Raising a lower bound with batches of operators: 6 electrons in 6 orbitals of the cation [C+]#CO with its C1–C2 bond stretched to 2.55 Å

The cation C₂HO⁺ (SMILES [C+]#CO, with its heavy atoms numbered from the left), with its C1–C2 bond stretched from 1.24 to 2.55 Å. Bond lengths in Å: C2–O 1.21; O–H 1.00. We keep 6 electrons in 6 atom-centred combinations of RHF/cc-pVDZ orbitals, and freeze the other 14. They are 1 = sp(O→H), 2 = s(H), 3 = p(C2), 4 = p(O), 5 = p(C1), 6 = p′(C2).

Let a_p and b_p remove an up and a down electron from orbital p, and E_pq = a_p†a_q + b_p†b_q. Then H = Σ h_pq E_pq + ½ Σ (pq|rs) (E_pq E_rs − δ_qr E_ps) is defined by these rounded integrals, with h_pq = h_qp and (pq|rs) = (qp|rs) = (rs|pq). Any others are set to zero. That can drop small repulsion integrals, apart from their mean field, which we add to h. With that and the rounding, this H is only a model of the active space. Energies are in millihartree.
h11 = −3622, h22 = −2267, h33 = −2137, h44 = −3251, h55 = −1639, h66 = −2166, h12 = −386, h13 = −3, h15 = 9, h16 = −135, h23 = −1, h26 = 1, h34 = −140, h35 = −2, h46 = 4, h56 = 14
(11|11) = 1049, (11|22) = 544, (11|33) = 355, (11|44) = 804, (11|55) = 141, (11|66) = 383, (22|22) = 775, (22|33) = 246, (22|44) = 426, (22|55) = 121, (22|66) = 256, (33|33) = 645, (33|44) = 377, (33|55) = 202, (33|66) = 558, (44|44) = 828, (44|55) = 145, (44|66) = 393, (55|55) = 564, (55|66) = 197, (66|66) = 603
(12|12) = 21, (14|14) = 71, (16|16) = 5, (24|24) = 6, (34|34) = 6, (36|36) = 31, (46|46) = 6
(11|12) = −10, (11|16) = −13, (11|26) = −4, (11|34) = −16, (11|56) = −9, (22|12) = 40, (22|26) = −4, (22|34) = −2, (22|56) = −4, (33|16) = −2, (33|26) = 5, (33|56) = −9, (44|12) = −22, (44|16) = −8, (44|26) = −4, (44|34) = −10, (44|56) = −10, (55|15) = 2, (55|16) = −2, (55|34) = −3, (55|56) = −3, (66|12) = −4, (66|16) = −3, (66|26) = 5, (66|34) = −3, (66|56) = −11
(12|34) = 2, (13|14) = −5, (14|23) = 2, (14|46) = 7

E₀ is the lowest energy of this finite-basis H for 6 electrons with total spin 0. ⟨H⟩ is linear in the moments γ_pq = ⟨E_pq⟩ and Γ(pq|rs) = ⟨E_pq E_rs⟩ − δ_qr γ_ps, the spin-free one- and two-electron reduced density matrices (RDMs). As H is real, we can take the state to be real, with γ_pq = γ_qp and Γ(pq|rs) = Γ(rs|pq) = Γ(qp|sr). Minimizing ⟨H⟩ over all values of the moments that meet a chosen set of necessary conditions is a semidefinite program, and gives a lower bound (the variational 2-RDM method, or bootstrap).

Our operators are the excitations E_pq, the triplet excitations M_pq = √6 b_p†a_q, the singlet pairs S_pq = b_q a_p + b_p a_q, the triplet pairs T_pq = √6 a_q a_p, the hole pairs S† and T†, and c_p = √2 a_p and c†. The square roots only clear fractions. Averaging a state over all directions of its spin leaves γ and Γ unchanged, so we always do so, for trial states too. Then γ and Γ determine the averages of our operators' products.

The N-representability conditions that we impose are:
- Sum rules, two for the number of electrons and one for the total spin: Σ γ_pp = 6, Σ_r Γ(pq|rr) = 5γ_pq and Σ_r Γ(pr|rq) = −γ_pq.
- Box bounds: 0 ≤ γ_pp ≤ 2, 0 ≤ Γ(pp|qq) ≤ 4, and any other γ is within ±1 and Γ within ±2.
- ⟨A†A⟩ ≥ 0 for each single operator A above.
- The square O†O has ⟨O†O⟩ ≥ 0 for every real combination O of the operators in a chosen basis, so that their moment matrix ⟨A†B⟩ is positive semidefinite. It has a block for each type of operator, and the constant 1 counts as type E. Complete blocks give the P (S, T), Q (S†, T†) and G (E, M) conditions.

This H is small enough to diagonalize, so we do that first. To make a trial state, we take the main kets of the exact lowest state, and optimize and round their amplitudes. This trial state, which we don't normalize, gives an upper bound. In its kets, pq creates the singlet pair a_p†b_q† + a_q†b_p†, and pp creates a_p†b_p†.
ψ = 200|11 44 55⟩ + 134|12 44 55⟩ + 127|11 34 55⟩ + 74|12 34 55⟩ + 58|11 44 56⟩ + 58|22 44 55⟩ + 57|16 44 55⟩ + 44|12 44 56⟩ + 38|11 33 55⟩ + 33|26 44 55⟩ + 31|11 34 56⟩ + 26|22 34 55⟩ + 23|16 34 55⟩ + 21|22 44 56⟩ + 20|12 34 56⟩ + 18|12 33 55⟩ − 13|15 44 66⟩ + 11|26 34 55⟩ − 9|25 44 66⟩ + 9|44 55 66⟩ + 8|11 33 56⟩ + 8|22 34 56⟩ − 7|11 25 44⟩ − 5|11 25 34⟩ − 5|15 34 66⟩ + 5|16 33 55⟩ + 5|22 33 55⟩ + 4|12 33 56⟩ + 4|14 23 55⟩ + 4|15 22 44⟩ + 3|11 44 66⟩ − 3|25 34 66⟩ + 3|34 55 66⟩ + 2|12 44 66⟩ + 2|15 22 34⟩ + 2|26 33 55⟩ + |11 35 44⟩ + |12 35 44⟩
Its energy is U ≈ −11290.435, and its correlation energy, counted from the determinant of its most occupied natural orbitals, is 35. The orbitals hold 1.44, 0.49, 0.41, 1.59, 1.86 and 0.21 electrons. By the gap we mean U minus the lower bound, and by a gain or loss a rise or fall of the lower bound. We also solve with complete blocks beforehand, and use that bound and E₀ to judge our progress and decide when to stop.

We start from 42 operators, and add 16 by a quick search that, after each solve, takes the candidate with the highest estimated gain per operator. That gives this basis:
Complete blocks: S, S†
Block E: E11, E12, E22, E33, E44, E55, E62, E66
Block M: M31, M41, M42
Block T: T14, T24, T46
Block T†: T25†, T26†
The bound is then −11424.0.

For a large molecule, one solve for each operator is too slow, so here we add batches of up to 5. A candidate is an operator or small group that would give its block a negative eigenvalue at the minimizer, and its square is that of the lowest eigenvector. In each round we shortlist up to 80 candidates, by cheap estimates that use ψ. Choices are made before rounding, and ties or very near ties are broken arbitrarily. Gains, losses and computed bounds follow from the rounded gaps, so a very small gain or loss shows as zero. Moments, matrix entries, weights and other diagnostics are each rounded from unrounded values, so they can disagree in the last digits, or show as zero when small. Numbers are computed in floating point unless they are called proved. Proved bounds are rounded outwards, and the windows between them come from the printed numbers, as do percentages. By the minimizer we mean the optimal moments, taken near their analytic centre if they aren't unique.

If a square averages to −v at the minimizer, forcing it up to zero should raise the bound by about kv²/2, where k is its stiffness. A new operator often gains more than that, since it allows other squares too. One extra solve gives the stiffness of every square: 1/k = gᵀ(∇²Φ)⁻¹g, where g is the gradient of that average with respect to the independent moments, and Φ = −μ Σ log det is the interior-point solver's barrier, summed over the blocks and scalar inequalities, at the central path's point with μ = gap/200.

Candidates can overlap, if they push the minimizer the same way. With C_ij = g_iᵀ(∇²Φ)⁻¹g_j, the overlap of two is C_ij/√(C_ii C_jj), and a batch's joint estimate is the maximum of w·v − wᵀCw/2 over weights w ≥ 0. We fill batches in several ways: by violation per operator, by estimate per operator, by whatever adds most to the joint estimate per operator, and by estimate within each of the two most promising blocks, if that gives a full batch that is new. To offset the factors √6, we divide the violations in blocks M, T and T† by 3 before comparing them. We then solve again for each batch and keep the best. The gains of single candidates and pairs are shown only for comparison, and the pairs are mostly those with the lowest and highest overlaps.

The dual solution is a certificate: it writes ⟨H⟩ as the bound plus nonnegative terms, such as weighted squares. A term's slack is its value in ψ, so the slacks add up to the gap and show where the bound, or ψ, falls short. In a tight certificate, an operator's square can therefore have a large weight only if the operator nearly annihilates ψ. A certificate's split into squares isn't unique, so squares that we quote in different places can come from different splits.

Round 1. The gap is 133.6.
Slack in each block or other part of the certificate, leaving out any that rounds to zero: box bounds 15, single operators 5, E 80, M 2, S 10, S† 17, T 5.
The off-diagonal moments that lower the minimizer's energy most, relative to ψ, are Γ(44|56) = 2 (0.78 in ψ; coefficient −20 in ⟨H⟩, counting every term with this moment), γ16 = 0.36 (0.31 in ψ; coefficient −270 in ⟨H⟩) and γ34 = 0.82 (0.77 in ψ; coefficient −280 in ⟨H⟩).
The candidates in any of the batches:
add | lowest eigenvector of the enlarged matrix | eigenvalue −v | eigenvector's square in ψ | k | kv²/2 | gain
E14, E32 | 0.7 E32 + 0.7 E14 + … | −1.5 | 0.42 | 14 | 16 | 6.0
E21 | 0.6 E55 + 0.5 E22 − 0.5 E21 − 0.3 E11 + … | −0.38 | 0.13 | 140 | 10 | 23.8
E23, E41 | 0.7 E23 + 0.7 E41 + … | −1.6 | 0.31 | 14 | 18 | 6.3
E26 | 0.6 E26 + 0.4 E62 + 0.4 E33 + 0.3 E66 + … | −0.17 | 0.27 | 290 | 4.2 | 5.6
E34 | 0.6 E34 + 0.5 E22 − 0.5 E66 − 0.2 E55 + … | −2.1 | 0.53 | 1.9 | 4.2 | 7.4
E43 | 0.7 E43 + 0.5 E22 − 0.4 E66 − 0.2 E55 + … | −2.6 | 0.17 | 1.6 | 5.4 | 10.7
E56 | 0.7 E56 − 0.5 E44 + 0.3 E11 + 0.2 E66 + … | −1.1 | 0.22 | 3.1 | 1.9 | 9.6
M13 | 0.7 M42 − 0.7 M13 + 0.1 M31 − 0.07 M41 | −1.8 | 0.14 | 14 | 23 | 7.8
M23 | 0.7 M41 + 0.6 M23 + 0.3 M31 − 0.1 M42 | −1.4 | 0.40 | 17 | 17 | 8.0
M24 | 0.6 M31 + 0.6 M41 + 0.4 M42 − 0.3 M24 | −0.40 | 0.62 | 54 | 4.3 | 4.5
M32 | 0.7 M42 − 0.6 M32 + 0.4 M31 + … | −1.7 | 0.13 | 3.3 | 4.8 | 4.4
M46 | 0.6 M46 + 0.5 M41 + 0.4 M31 + 0.4 M42 | −0.28 | 0.087 | 2.1 | 0.1 | 0.9
T23 | 0.7 T23 + 0.7 T24 − 0.3 T14 + … | −3.6 | 0.32 | 0.73 | 4.7 | 4.5
T36 | 0.7 T36 − 0.7 T46 − 0.2 T14 − 0.04 T24 | −3.1 | 0.09 | 0.61 | 2.9 | 3.3
T45 | 0.8 T46 − 0.5 T45 + 0.3 T14 + 0.09 T24 | −1.6 | 0.51 | 1.0 | 1.3 | 1.2
Some pairs of them:
one | other | overlap | gain from both
E14, E32 | E23, E41 | 0.99 | 6.3
M32 | T23 | 0.99 | 4.5
M46 | T36 | −0.50 | 8.2
M46 | T45 | 0.00 | 2.1
The batches:
filled by | candidates | sum of estimates | joint estimate | gain
most violated | E43; E34; T23; E56; T36 | 19.1 | 7.4 | 73.0
highest estimates | M13; M23; E21; E23, E41 | 68 | 31 | 31.8
best joint estimate | M13; E21; M32; E26; T45 | 43.3 | 41 | 50.3
block E only | E21; E23, E41; E14, E32 | 44 | 29 | 30.3
block M only | M13; M23; M32; M24; M46 | 49.2 | 27 | 14.2
We keep E34, E43, E56, T23 and T36. The operator E34 − 2 E33 takes an electron from the antibonding combination of p(O) and p(C2), φ4 − 2φ3 (where φ_p is orbital p), which holds only 0.03 electrons. So its square averages to only 0.21 in ψ, against 2.0 for E34 alone. The new certificate has E34 in the square of E33 + 0.83 E66 + 0.78 E55 − 0.44 E34 + …, with weight 88, and its cross terms with E34 supply −78 of the coefficient −280 of γ34 in ⟨H⟩.

Round 2. The gap is 60.6.
Slack by part: box bounds 8, single operators 1, E 30, S 5, S† 12, T 4, T† 1.
Off the diagonal, the energy is lowered most by γ16 = 0.35 (0.31 in ψ; coefficient −270 in ⟨H⟩), Γ(14|23) = −1.98 (0.00 in ψ; coefficient 4 in ⟨H⟩) and Γ(44|56) = 1.02 (0.78 in ψ; coefficient −20 in ⟨H⟩).
The candidates in any of the batches:
add | eigenvector | −v | in ψ | k | kv²/2 | gain
E13, E42 | 0.7 E42 − 0.7 E13 + … | −1.9 | 0.10 | 25 | 45 | 7.7
E14, E32 | 0.7 E32 + 0.7 E14 + … | −1.5 | 0.42 | 26 | 29 | 6.0
E61 | 0.6 E62 − 0.5 E61 + 0.4 E33 − 0.4 E22 + … | −0.28 | 0.018 | 5.4 | 0.2 | 8.4
M13 | 0.7 M42 − 0.7 M13 − 0.09 M41 + 0.06 M31 | −1.7 | 0.16 | 25 | 36 | 7.7
M23 | 0.7 M41 + 0.6 M23 + 0.2 M31 − 0.1 M42 | −1.3 | 0.45 | 28 | 24 | 7.7
M32 | 0.7 M42 + 0.6 M32 − 0.4 M31 − 0.2 M41 | −0.079 | 0.017 | 300 | 0.9 | 1.4
T12, T34 | 0.7 T12 − 0.7 T34 + … | −4.0 | <0.01 | 6.0 | 48 | 7.9
T13 | 0.6 T13 + 0.6 T36 − 0.4 T46 − 0.3 T14 + … | −0.41 | 0.047 | 0.14 | <0.1 | 0.0
T35 | 0.7 T46 − 0.5 T35 + 0.4 T14 − 0.3 T24 + … | −0.28 | 0.079 | 0.26 | <0.1 | 0.0
T45 | 0.7 T46 − 0.5 T23 + 0.4 T14 − 0.3 T45 + … | −0.30 | 0.093 | 0.58 | <0.1 | 0.0
Some pairs of them:
one | other | overlap | gain from both
E13, E42 | M23 | 0.87 | 7.8
E14, E32 | M13 | 0.91 | 7.7
M13 | M32 | −0.06 | 9.1
T13 | T45 | 0.00 | 0.0
The batches:
filled by | candidates | sum of estimates | joint estimate | gain
most violated | E13, E42; E14, E32; M13 | 110 | 47 | 8.4
highest estimates | M13; M23; T12, T34; M32 | 108.9 | 49 | 9.4
best joint estimate | M13; T12, T34; E13, E42 | 129 | 52 | 8.0
block T only | T12, T34; T45; T13; T35 | 48 | 47 | 8.8
block E only | E13, E42; E14, E32; E61 | 74.2 | 47 | 16.9
We keep E13, E14, E32, E42 and E61. The operator E61 − 1.7 E62 takes an electron from the antibonding combination of sp(O→H) and s(H), φ1 − 1.7φ2, which holds only 0.016 electrons. So its square averages to only 0.057 in ψ, against 1.4 for E61 alone. The new certificate has E61 in the square of E22 − 0.81 E44 + 0.56 E61 − 0.37 E62 + …, with weight 47.

Round 3. The gap is 43.7.
Slack by part: single operators 0.4, E 25.7, M 0.1, S 5.1, S† 10.8, T 1.0, T† 0.6.
Terms with most slack, taking at most one from each block: the square of E44 − 0.71 E55 − 0.56 E66 − 0.55 E43 + … with weight 102 has 17.
Off the diagonal, the energy is lowered most by γ16 = 0.35 (0.31 in ψ; coefficient −270 in ⟨H⟩), Γ(16|44) = 0.82 (0.51 in ψ; coefficient −16 in ⟨H⟩) and Γ(14|46) = −0.53 (−0.26 in ψ; coefficient 14 in ⟨H⟩).
The candidates in any of the batches:
add | eigenvector | −v | in ψ | k | kv²/2 | gain
E16 | 0.6 E16 − 0.5 E44 + 0.3 E55 + 0.2 E66 + … | −0.29 | 0.064 | 4.2 | 0.2 | 11.8
E21 | 0.5 E55 − 0.4 E21 − 0.4 E56 + 0.4 E22 + … | −0.34 | 0.047 | 1.4 | 0.1 | 9.9
E31 | 0.8 E32 − 0.5 E31 − 0.1 E56 − 0.1 E66 + … | −0.14 | 0.019 | 6.7 | 0.1 | 3.7
E51 | 0.8 E51 − 0.4 E56 + 0.3 E22 − 0.2 E66 + … | −0.24 | 0.026 | 0.61 | <0.1 | 3.8
E52 | 0.6 E52 + 0.5 E62 − 0.3 E61 + 0.3 E55 + … | −0.20 | 0.036 | 0.66 | <0.1 | 0.0
E53 | 0.6 E53 − 0.5 E55 − 0.3 E66 + 0.3 E12 + … | −0.19 | 0.093 | 0.46 | <0.1 | 0.0
M14 | 0.9 M42 − 0.5 M41 + 0.05 M14 − 0.04 M31 | −0.0039 | 0.010 | 1800 | <0.1 | 0.0
M32 | 0.9 M32 − 0.4 M31 + 0.2 M41 − 0.2 M42 | −0.086 | 0.036 | 280 | 1.0 | 1.0
M46 | 0.8 M46 + 0.4 M41 + 0.4 M31 + 0.3 M42 | −0.11 | 0.083 | 170 | 1.0 | 1.0
M51, M56 | 0.9 M56 − 0.4 M51 − 0.04 M31 + … | −0.14 | 0.027 | 35 | 0.3 | 4.0
T12 | 0.7 T12 − 0.6 T36 − 0.2 T14 + 0.2 T23 + … | −0.045 | 0.030 | 57 | 0.1 | 0.0
T13 | 0.7 T13 − 0.5 T36 − 0.4 T14 − 0.2 T46 + … | −0.18 | 0.14 | 24 | 0.4 | 0.9
T15, T25 | 0.8 T25 − 0.4 T15 − 0.3 T23 + 0.2 T24 + … | −0.51 | 0.038 | 0.13 | <0.1 | 7.2
T45 | 0.6 T46 + 0.6 T36 + 0.4 T14 − 0.3 T45 + … | −0.19 | 0.11 | 0.84 | <0.1 | 0.0
Some pairs of them:
one | other | overlap | gain from both
E16 | M46 | 0.11 | 11.9
E21 | E52 | 0.64 | 10.5
E31 | M51, M56 | −0.67 | 6.4
M46 | T13 | 0.48 | 1.5
The batches:
filled by | candidates | sum of estimates | joint estimate | gain
most violated | E21; E16; E51; E52; E53 | 0.3 | 0.3 | 22.0
highest estimates | M46; M32; T13; M51, M56 | 2.7 | 2.1 | 6.5
best joint estimate | M46; M32; M51, M56; E31 | 2.4 | 2.5 | 6.6
block M only | M46; M32; M51, M56; M14 | 2.3 | 2.1 | 5.4
block T only | T13; T12; T45; T15, T25 | 0.5 | 0.5 | 8.0
We keep E16, E21, E51, E52 and E53. The operator E21 − 1.7 E22 takes an electron from the antibonding combination of sp(O→H) and s(H), φ1 − 1.7φ2, which holds only 0.016 electrons. So its square averages to only 0.10 in ψ, against 1.8 for E21 alone. The new certificate has E21 in the square of E22 + 0.95 E12 − 0.78 E11 − 0.42 E21 + …, with weight 115.

Round 4. The gap is 21.69.
Terms with most slack: the square of E11 − 0.9 E33 − 0.7 E66 − 0.58 E43 + … with weight 117 has 4.3; the square of S11† + 0.8 S13† + 0.62 S12† + 0.56 S16† + … with weight 44 has 2.2; the square of S24 − 0.79 S14 + 0.46 S46 + 0.32 S23 + … with weight 35 has 1.0.
Off the diagonal, the energy is lowered most by γ16 = 0.321 (0.308 in ψ; coefficient −270 in ⟨H⟩), Γ(44|56) = 0.91 (0.78 in ψ; coefficient −20 in ⟨H⟩), Γ(11|56) = 0.81 (0.69 in ψ; coefficient −18 in ⟨H⟩) and Γ(12|22) = 0.145 (0.165 in ψ; coefficient 80 in ⟨H⟩).
The candidates in any of the batches:
add | eigenvector | −v | in ψ | k | kv²/2 | gain
E15 | 0.6 E16 + 0.5 E13 − 0.4 E15 + 0.3 E62 + … | −0.074 | 0.035 | 7.6 | 0.02 | 1.66
E26 | 0.6 E26 + 0.4 E16 + 0.4 E43 − 0.3 E44 + … | −0.12 | 0.025 | 2.2 | 0.02 | 2.26
E41 | 0.6 E41 + 0.4 E32 + 0.4 E62 + 0.4 E52 + … | −0.077 | 0.012 | 0.26 | <0.01 | 1.33
E46 | 0.6 E46 + 0.4 E43 + 0.3 E42 − 0.3 E12 + … | −0.086 | 0.021 | 0.34 | <0.01 | 0.16
M11, M12 | 0.9 M12 − 0.3 M11 + 0.05 M42 + 0.03 M41 + … | −0.018 | 0.014 | 2700 | 0.44 | 0.62
M33, M43 | M43 + 0.2 M33 + 0.05 M42 + … | −0.033 | 0.0025 | 1500 | 0.82 | 1.15
M56 | M56 + 0.2 M41 + 0.1 M31 − 0.03 M42 | −0.0080 | 0.016 | 0.53 | <0.01 | 0.01
T35 | 0.5 T46 − 0.5 T23 − 0.5 T35 + 0.4 T24 + … | −0.21 | 0.040 | 16 | 0.35 | 0.31
T45 | 0.6 T46 − 0.5 T23 + 0.4 T36 − 0.3 T45 + … | −0.20 | 0.050 | 14 | 0.28 | 0.22
T12† | T12† − 0.2 T26† | −0.035 | 0.013 | 2700 | 1.7 | 2.16
T14†, T24† | 0.7 T25† − 0.6 T14† − 0.4 T24† + 0.2 T26† | −0.049 | 0.039 | 78 | 0.09 | 0.18
T23† | T25† + 0.3 T26† + 0.06 T23† | −0.011 | 0.042 | 230 | 0.01 | 0.02
T56† | 0.8 T25† + 0.5 T56† + 0.2 T26† | −0.013 | 0.018 | 260 | 0.02 | 0.05
Some pairs of them:
one | other | overlap | gain from both
E46 | T12† | 0.00 | 2.16
T35 | T45 | 0.89 | 0.32
T12† | T23† | −0.24 | 2.23
T23† | T56† | 0.49 | 0.05
The batches:
filled by | candidates | sum of estimates | joint estimate | gain
most violated | E26; E46; E41; E15; T35 | 0.39 | 0.37 | 4.27
highest estimates | T12†; M33, M43; T35; T45 | 3.15 | 2.6 | 3.20
best joint estimate | T12†; M33, M43; M11, M12 | 2.96 | 2.8 | 4.11
block T† only | T12†; T14†, T24†; T56†; T23† | 1.82 | 2.0 | 3.23
block M only | M33, M43; M11, M12; M56 | 1.26 | 1.3 | 2.01
We keep E15, E26, E41, E46 and T35. To see why E26 and E15 go together, note that E26|11 44 56⟩ = −E15|12 44 55⟩. These kets have amplitudes 58 and 134 in ψ, so they cancel in E26 + 0.43 E15. Its square averages to 0.11 in ψ, against 0.18 for E26 alone. The new certificate has E15 in the square of E11 − 0.93 E16 + 0.8 E26 + 0.76 E15 + …, with weight 24.

Round 5. The gap is 17.42.
The candidates in any of the batches:
add | eigenvector | −v | in ψ | k | kv²/2 | gain
E25 | 0.6 E15 − 0.5 E13 + 0.4 E25 + 0.2 E14 + … | −0.040 | 0.016 | 18 | 0.01 | 0.73
E31 | 0.5 E51 − 0.5 E32 − 0.4 E52 + 0.4 E31 + … | −0.033 | 0.013 | 97 | 0.05 | 0.20
E35 | 0.8 E46 + 0.3 E12 − 0.3 E11 + 0.2 E35 + … | −0.025 | 0.019 | 170 | 0.05 | 0.13
E36 | 0.7 E46 + 0.5 E36 + 0.2 E41 + 0.2 E55 + … | −0.032 | 0.012 | 200 | 0.10 | 0.43
E63 | 0.6 E53 − 0.4 E13 + 0.3 E63 + 0.3 E12 + … | −0.029 | 0.022 | 94 | 0.04 | 0.55
E64 | 0.7 E53 − 0.5 E13 + 0.3 E12 + 0.2 E64 + … | −0.029 | 0.025 | 56 | 0.02 | 0.58
M11, M22, M26, M62 | 0.7 M11 + 0.6 M22 + 0.3 M62 + 0.1 M26 + … | −0.054 | 0.0068 | 1700 | 2.5 | 3.19
M33, M44 | 0.7 M33 + 0.7 M44 − 0.08 M42 + 0.04 M41 + … | −0.032 | 0.0012 | 1200 | 0.61 | 0.83
M56 | M56 − 0.09 M41 − 0.04 M31 + … | −0.00089 | 0.012 | 1300 | <0.01 | 0.01
T12† | T12† − 0.2 T26† + 0.05 T25† | −0.030 | 0.011 | 3800 | 1.7 | 2.12
Some pairs of them:
one | other | overlap | gain from both
E35 | T12† | −0.06 | 2.35
E63 | E64 | 0.74 | 0.68
E63 | M33, M44 | 0.04 | 1.29
M11, M22, M26, M62 | T12† | 0.60 | 3.65
The batches:
filled by | candidates | sum of estimates | joint estimate | gain
most violated | E25; E31; E36; E63; E64 | 0.22 | 0.13 | 2.05
highest estimates | T12†; M11, M22, M26, M62 | 4.2 | 2.7 | 3.65
best joint estimate | T12†; M33, M44; E35; E36 | 2.46 | 2.4 | 3.25
block M only | M11, M22, M26, M62; M56 | 2.5 | 2.5 | 3.26
We keep M11, M22, M26, M62 and T12†. The sum M11 + M22 is √6 times the spin-lowering operator of sp(O→H) and s(H) together, whose spins largely cancel: its square averages to 0.22 in ψ, against 1.4 for M11 alone. The new certificate has M11 in the square of M11 + 0.91 M22 + 0.41 M62 + 0.19 M26 + …, with weight 47.

Round 6. The gap is 13.77.
Terms with most slack: the square of E33 + 0.76 E66 − 0.75 E22 − 0.65 E11 + … with weight 112 has 3.5; the square of S11† + 0.78 S12† − 0.64 S46† − 0.64 S13† + … with weight 16 has 0.9.
Off the diagonal, the energy is lowered most by γ16 = 0.323 (0.308 in ψ; coefficient −270 in ⟨H⟩), Γ(44|56) = 0.89 (0.78 in ψ; coefficient −20 in ⟨H⟩), Γ(11|56) = 0.81 (0.69 in ψ; coefficient −18 in ⟨H⟩) and Γ(14|14) = −0.011 (0.000 in ψ; coefficient 71 in ⟨H⟩).
The candidates in any of the batches:
add | eigenvector | −v | in ψ | k | kv²/2 | gain
E25 | 0.6 E15 + 0.4 E25 − 0.4 E26 − 0.3 E55 + … | −0.033 | 0.015 | 120 | 0.07 | 0.79
E35 | 0.8 E46 − 0.3 E42 + 0.3 E53 + 0.2 E35 + … | −0.032 | 0.019 | 120 | 0.06 | 0.11
E36 | 0.6 E46 + 0.4 E36 + 0.3 E53 + 0.2 E41 + … | −0.043 | 0.012 | 120 | 0.11 | 0.27
E54 | 0.6 E53 − 0.4 E54 − 0.3 E13 + 0.3 E32 + … | −0.032 | 0.014 | 92 | 0.05 | 0.22
E63 | 0.7 E53 + 0.3 E63 − 0.3 E13 + 0.3 E46 + … | −0.039 | 0.019 | 10 | 0.01 | 0.30
E64 | 0.7 E53 − 0.4 E13 + 0.3 E46 + 0.2 E64 + … | −0.034 | 0.021 | 9.1 | 0.01 | 0.39
E65 | 0.5 E55 + 0.5 E22 − 0.4 E21 + 0.2 E65 + … | −0.029 | 0.027 | 450 | 0.19 | 0.57
M12, M33, M43 | 0.8 M43 + 0.6 M12 + 0.2 M22 + 0.2 M62 + … | −0.056 | 0.012 | 810 | 1.3 | 1.50
M55 | 0.7 M11 + 0.6 M22 + 0.3 M62 − 0.08 M55 + … | −0.0035 | 0.0079 | 24000 | 0.15 | 0.21
M66 | 0.7 M11 + 0.6 M22 + 0.3 M62 + 0.07 M66 + … | −0.0038 | 0.0067 | 36000 | 0.26 | 0.31
Some pairs of them:
one | other | overlap | gain from both
E35 | E36 | 0.81 | 0.34
E63 | E64 | −0.72 | 0.49
E65 | M55 | −0.09 | 0.76
M55 | M66 | 0.76 | 0.92
The batches:
filled by | candidates | sum of estimates | joint estimate | gain
most violated | E36; E63; E64; E25; E35 | 0.26 | 0.16 | 1.65
highest estimates | M12, M33, M43; M66; E65 | 1.75 | 1.8 | 2.41
best joint estimate | M12, M33, M43; M66; E65 | 1.75 | 1.8 | 2.41
block M only | M12, M33, M43; M66; M55 | 1.71 | 1.6 | 2.08
block E only | E65; E36; E25; E35; E54 | 0.48 | 0.27 | 1.52
We keep E65, M12, M33, M43 and M66.

Round 7. The gap is 11.36.
The candidates in any of the batches:
add | eigenvector | −v | in ψ | k | kv²/2 | gain
E25 | 0.7 E15 + 0.4 E25 − 0.3 E13 − 0.3 E26 + … | −0.020 | 0.012 | 360 | 0.07 | 0.38
E35 | 0.7 E46 − 0.3 E44 + 0.3 E53 + 0.2 E35 + … | −0.036 | 0.015 | 180 | 0.12 | 0.28
E36 | 0.6 E46 + 0.5 E36 + 0.3 E55 + 0.2 E41 + … | −0.047 | 0.011 | 200 | 0.22 | 0.46
E45 | 0.7 E46 − 0.3 E33 − 0.3 E45 + 0.3 E53 + … | −0.035 | 0.011 | 170 | 0.10 | 0.32
E54 | 0.6 E53 − 0.4 E54 + 0.3 E66 + 0.3 E46 + … | −0.037 | 0.014 | 110 | 0.08 | 0.21
E63 | 0.7 E53 + 0.3 E63 + 0.3 E46 − 0.3 E44 + … | −0.040 | 0.018 | 73 | 0.06 | 0.33
M16 | 0.8 M43 − 0.4 M16 − 0.3 M26 − 0.2 M12 + … | −0.018 | 0.0046 | 700 | 0.11 | 0.20
M21 | 0.6 M11 + 0.5 M43 + 0.4 M21 − 0.2 M12 + … | −0.012 | 0.0082 | 2900 | 0.21 | 0.70
M34 | 0.8 M43 + 0.5 M33 + 0.2 M11 − 0.2 M34 + … | −0.0078 | 0.0034 | 3100 | 0.09 | 0.25
M44 | 0.6 M33 + 0.6 M44 + 0.3 M22 + 0.3 M12 + … | −0.010 | 0.0036 | 1600 | 0.08 | 0.19
M55 | 0.6 M55 + 0.6 M66 − 0.4 M62 − 0.2 M11 + … | −0.018 | 0.0079 | 460 | 0.07 | 0.19
M56 | 0.8 M56 + 0.5 M12 − 0.3 M43 − 0.1 M33 + … | −0.018 | 0.0053 | 390 | 0.06 | 0.09
T34 | 0.8 T34 − 0.5 T36 + 0.2 T46 − 0.2 T24 + … | −0.052 | 0.017 | 110 | 0.15 | 0.19
T16† | 0.7 T16† + 0.5 T12† + 0.3 T26† + 0.2 T25† | −0.0094 | 0.018 | 2800 | 0.12 | 0.19
Some pairs of them:
one | other | overlap | gain from both
E35 | E45 | 0.90 | 0.48
E63 | M16 | 0.06 | 0.44
M44 | M55 | 0.88 | 0.19
M55 | T16† | −0.13 | 0.38
The batches:
filled by | candidates | sum of estimates | joint estimate | gain
most violated | E36; E63; E54; E35; E45 | 0.58 | 0.23 | 0.80
highest estimates | E36; M21; T34; T16†; E35 | 0.82 | 0.56 | 1.26
best joint estimate | E36; M21; T16†; M44; M56 | 0.69 | 0.68 | 1.49
block M only | M21; M16; M34; M44; M55 | 0.56 | 0.37 | 1.07
block E only | E36; E35; E45; E54; E25 | 0.59 | 0.26 | 1.03
We keep E36, M21, M44, M56 and T16†. The operator E36 + 2 E46 puts an electron into the bonding combination of p(C2) and p(O), φ3 + 2φ4, which already holds 1.97 electrons. So its square averages to only 0.015 in ψ, against 0.18 for E36 alone. The new certificate has E36 in the square of E46 + 0.55 E36 − 0.31 E33 − 0.17 E43 + …, with weight 19.

Round 8. The gap is 9.87.
Slack by part: E 5.6, M 1.2, S 0.9, S† 1.7, T 0.1, T† 0.4.
Terms with most slack: the square of E11 − 0.96 E33 + 0.86 E22 − 0.83 E66 + … with weight 97 has 2.2; the square of M11 + 0.37 M22 − 0.33 M12 + 0.31 M62 + … with weight 86 has 0.8; the square of S11† + 0.71 S12† + 0.67 S44† + 0.39 S16† + … with weight 47 has 0.8.
The candidates in any of the batches:
add | eigenvector | −v | in ψ | k | kv²/2 | gain
E25 | 0.5 E15 + 0.4 E25 − 0.4 E26 + 0.3 E46 + … | −0.012 | 0.013 | 240 | 0.02 | 0.20
E31 | 0.6 E46 + 0.4 E36 + 0.3 E32 − 0.3 E31 + … | −0.0061 | 0.0070 | 1000 | 0.02 | 0.11
E35 | 0.5 E36 + 0.4 E42 − 0.3 E55 − 0.2 E35 + … | −0.011 | 0.011 | 320 | 0.02 | 0.07
E45 | 0.4 E45 + 0.4 E36 + 0.4 E42 − 0.4 E46 + … | −0.020 | 0.014 | 380 | 0.08 | 0.10
E54 | 0.5 E53 + 0.4 E32 − 0.4 E54 + 0.3 E42 + … | −0.018 | 0.010 | 140 | 0.02 | 0.10
E63 | 0.6 E53 + 0.4 E42 + 0.3 E32 + 0.3 E63 + … | −0.015 | 0.012 | 1.1 | <0.01 | 0.05
E64 | 0.5 E53 − 0.4 E13 + 0.4 E42 + 0.1 E64 + … | −0.012 | 0.011 | 10 | <0.01 | 0.15
M16 | 0.7 M56 + 0.4 M16 − 0.3 M43 + 0.3 M26 + … | −0.010 | 0.0043 | 1200 | 0.06 | 0.11
M51 | 0.6 M11 + 0.4 M43 − 0.3 M12 − 0.3 M51 + … | −0.0040 | 0.0026 | 3600 | 0.03 | 0.11
M52 | 0.6 M56 + 0.5 M12 + 0.5 M22 − 0.3 M52 + … | −0.0043 | 0.0055 | 2400 | 0.02 | 0.04
M61 | 0.5 M43 + 0.5 M11 − 0.4 M44 + 0.2 M61 + … | −0.0062 | 0.0078 | 2300 | 0.04 | 0.14
M65 | 0.6 M66 + 0.4 M21 − 0.4 M44 − 0.2 M65 + … | −0.0093 | 0.014 | 940 | 0.04 | 0.08
T13 | 0.8 T36 + 0.4 T13 − 0.3 T35 − 0.2 T23 + … | −0.0068 | 0.0093 | 1400 | 0.03 | 0.06
T34† | 0.8 T34† − 0.5 T25† − 0.4 T12† − 0.1 T26† + … | −0.037 | 0.0048 | 0.55 | <0.01 | 0.07
T56† | 0.6 T12† + 0.6 T56† + 0.5 T16† + 0.3 T25† + … | −0.0094 | 0.0049 | 1200 | 0.05 | 0.14
Some pairs of them:
one | other | overlap | gain from both
E35 | E45 | 0.72 | 0.18
E63 | E64 | −0.97 | 0.26
E63 | T34† | 1.00 | 0.10
E63 | T56† | 0.00 | 0.18
The batches:
filled by | candidates | sum of estimates | joint estimate | gain
most violated | E45; E54; E63; E64; T34† | 0.10 | 0.07 | 0.44
highest estimates | E45; M16; T56†; M61; M65 | 0.27 | 0.21 | 0.46
best joint estimate | E45; M16; T56†; M61; T13 | 0.26 | 0.21 | 0.44
block M only | M16; M61; M65; M51; M52 | 0.19 | 0.12 | 0.49
block E only | E45; E54; E35; E31; E25 | 0.16 | 0.08 | 0.58
We keep E25, E31, E35, E45 and E54. The operator E35 + 2 E45 puts an electron into the bonding combination of p(C2) and p(O), φ3 + 2φ4, which already holds 1.97 electrons. So its square averages to only 0.12 in ψ, against 1.5 for E35 alone.

With 40 operators added, the bound is −11299.73 and the gap is 9.29. We stop here to keep the program small.

To judge what completing one block would gain, we can add up kv²/2 over the negative eigenvectors that it would have at the last minimizer:
block | lowest eigenvalue | Σ kv²/2 | gain
E | −0.015 | 0.01 | 0.57
M | −0.031 | 0.25 | 0.89
T | −0.019 | <0.01 | 0.45
T† | −0.019 | <0.01 | 0.46
Completing every block, which gives all of P, Q and G, would leave a gap of 7.57. Adding the T1 and T2 conditions as well, ⟨O†O + OO†⟩ ≥ 0 for every cubic O, would leave 1.108.

The sum-of-squares certificate for the conditions that we chose, rounded to rational numbers and verified in exact arithmetic, proves E₀ ≥ −11299.73. These are some of its main squares:
weight | operator | slack
249 | E11 − 0.67 E12 − 0.52 E33 − 0.42 E66 + … | 1.1
162 | E22 + 0.68 E12 − 0.54 E33 − 0.34 E66 + … | 1.5
102 | E43 + 0.62 E33 − 0.51 E44 − 0.21 E16 + … | 0.6
80 | M11 − 0.44 M12 + 0.37 M22 + 0.28 M62 + … | 0.7
69 | S11† + 0.78 S12† + 0.44 S16† + 0.27 S22† + … | 0.5
23 | S13† + 0.71 S23† + 0.4 S35† − 0.32 S46† + … | 0.6

With the trial state, we have proved −11299.73 ≤ E₀ ≤ −11290.43, a window of 9.30, or 27% of ψ's correlation energy. Our earlier diagonalization gave E₀ ≈ −11291.48, so the lower bound is off by 8.25 and the upper by 1.05.